Quantum energy of scalar vibrations on the fluorite net with two types of bond at T = 1/4

The infinite fluorite net has sites A, B and C in each cell (r₁,r₂,r₃). With a bare letter meaning cell 0, the bonds of type 1 are the translates of A–B, A–B(−1,0,0), B–C and B–C(−1,0,0); those of type 2 are the translates of A–B(0,−1,0), A–B(0,0,−1), B–C(0,−1,0) and B–C(0,0,−1). Each site has one displacement u, with mass 1. Bonds have energy ½κ(u − u′)², with κ = 3 on type 1 and 1 on type 2. With ħ and Boltzmann's constant 1, bound W, the excess of the quantum over the classical mean energy per mode.

Bounds are rounded outwards (lower ones down, upper ones up), and the gaps between them come from the printed numbers.

W is the mean of g = T(y coth y − 1), y = 2√x, over the eigenvalues x = ω² of D, the matrix of force constants. As a sum of 2Tx/(x + ν²) over Matsubara frequencies ν, g(x) has derivatives of alternating sign. The absolute entries of D map the site weights (1, 2, 1) to (24, 48, 24), at most 24 times as much, so x ≤ 24.

Summing the squares in a row of Dᵏ gives the diagonal of D²ᵏ.
At A and C, D²: 8² + 2×3² + 2×1² = 84; D⁴: 84² + 2×72² + 2×24² + 18² + 4×9² + 4×6² + 8×3² + 2² + 4×1² = 19448; D⁶: 2×1530² + 1152² + 576² + 2×526² + 4×288² + 4×192² + 8×96² + 64² + 2×54² + 6×36² + 4×32² + 4×18² + 6×12² + 4×6² + 2×2² = 7471104.
At B, D²: 16² + 4×3² + 4×1² = 296; D⁴: 296² + 4×72² + 4×24² + 2×18² + 8×6² + 2×2² = 111600; D⁶: 5696² + 4×1530² + 2×720² + 4×526² + 8×240² + 2×80² + 4×54² + 12×36² + 8×18² + 12×12² + 8×6² + 4×2² = 44456960.

For k = 0, 1, …, the moments mₖ = ⟨xᵏ⟩ begin 1, 32/3, 464/3, 8000/3, 150496/3, 2955392/3, 59399168/3, 1211580416/3. The means of (24 − x)xᵏ begin 40/3, 304/3, 3136/3, 41504/3, 656512/3, 11530240/3.

A Gauss, Radau or Lobatto rule replaces the spectrum by a few weighted nodes with the same moments up to order K, fixing none, one or both ends of x's range as nodes. The others are the roots of a polynomial that is orthogonal under the weight which vanishes at those ends. The rule integrates a Hermite interpolant of g, whose remainder has one sign, so rules with a node at 0 give lower bounds and the others upper bounds.
K = 1: Lobatto gives (5/9) g(0) + (4/9) g(24), so W ≥ 0.977.
   Gauss gives g(32/3), so W ≤ 1.384.
K = 2: Radau gives (23/87) g(0) + (64/87) g(29/2), so W ≥ 1.216.
   Radau gives (100/123) g(38/5) + (23/123) g(24) ≈ 0.9174 + 0.4113, so W ≤ 1.329.
K = 3: Lobatto gives (43/294) g(0) + 0.7178 g(196/19) + (53/390) g(24) ≈ 0 + 0.973 + 0.299, so W ≥ 1.272.
   Gauss, from the roots of 23x² − 572x + 2544, gives 0.633254 g(5.80039) + 0.36675 g(19.07) ≈ 0.6044 + 0.7091, so W ≤ 1.314.
K = 4: Radau, from the roots of 159x² − 4312x + 22774, gives 0.06021 g(0) + 0.6328 g(7.185) + 0.30701 g(19.934) ≈ 0 + 0.6899 + 0.6086, so W ≥ 1.298.
   Radau, from the roots of 129x² − 2761x + 10870, gives 0.5546 g(5.201) + 0.3729 g(16.20) + 0.07252 g(24) ≈ 0.494 + 0.657 + 0.160, so W ≤ 1.311.
K = 5: Lobatto, from the roots of 5435x² − 135592x + 656718, gives 0.04426 g(0) + 0.60396 g(6.5775) + 0.31061 g(18.370) + 0.041174 g(24) ≈ 0 + 0.62354 + 0.58799 + 0.09056, so W ≥ 1.3020.
   Gauss, from the roots of 2057x³ − 70072x² + 649946x − 1580288, gives 0.3262 g(3.846) + 0.40876 g(9.7655) + 0.26500 g(20.453) ≈ 0.2386 + 0.5365 + 0.5330, so W ≤ 1.3081.
K = 6: Radau, from the roots of 49384x³ − 2003333x² + 24310744x − 83925490, gives 0.0329942 g(0) + 0.535929 g(5.9147) + 0.211633 g(13.740) + 0.219444 g(20.912) ≈ 0 + 0.5178 + 0.3393 + 0.4469, so W ≥ 1.3040.
   Radau, from the roots of 130807x³ − 3934994x² + 30180544x − 56593948, gives 0.1860 g(2.806) + 0.5029 g(7.998) + 0.28468 g(19.279) + 0.02644 g(24) ≈ 0.1097 + 0.5854 + 0.5538 + 0.0582, so W ≤ 1.3071.

Gaps are relative to the last row's midpoint, W ≈ 1.31, and some odd K are skipped.
K | W ≥ | W ≤ | gap/W
6 | 1.3040 | 1.3071 | 0.24%
7 | 1.3051 | 1.3067 | 0.12%
8 | 1.30596 | 1.30651 | 0.042%
10 | 1.30617 | 1.30633 | 0.012%
12 | 1.306252 | 1.306287 | 0.0027%
14 | 1.3062649 | 1.3062743 | 0.00072%
16 | 1.3062697 | 1.3062720 | 0.00018%
These rules and 16 exact moments took 0.1 s. The Wigner–Kirkwood series begins 32/9 − 1856/135 + 51200/567 − 9631744/14175 ≈ −599.4, with growing terms. Over a range of T, K = 8 gives:
T | W ≥ | W ≤
1 | 0.734442 | 0.734443
1/2 | 1.073049 | 1.073064
1/4 | 1.30596 | 1.30651
1/8 | 1.4291 | 1.4310
1/16 | 1.4908 | 1.4935

Taking diagonal elements on A alone, with moments 1, 8, 84, 1152, 19448, 370240, …, bounds its kinetic energy per coordinate: 0.68346221 ≤ ⟨p²/2m⟩ ≤ 0.68346312, where classically it is 1/8.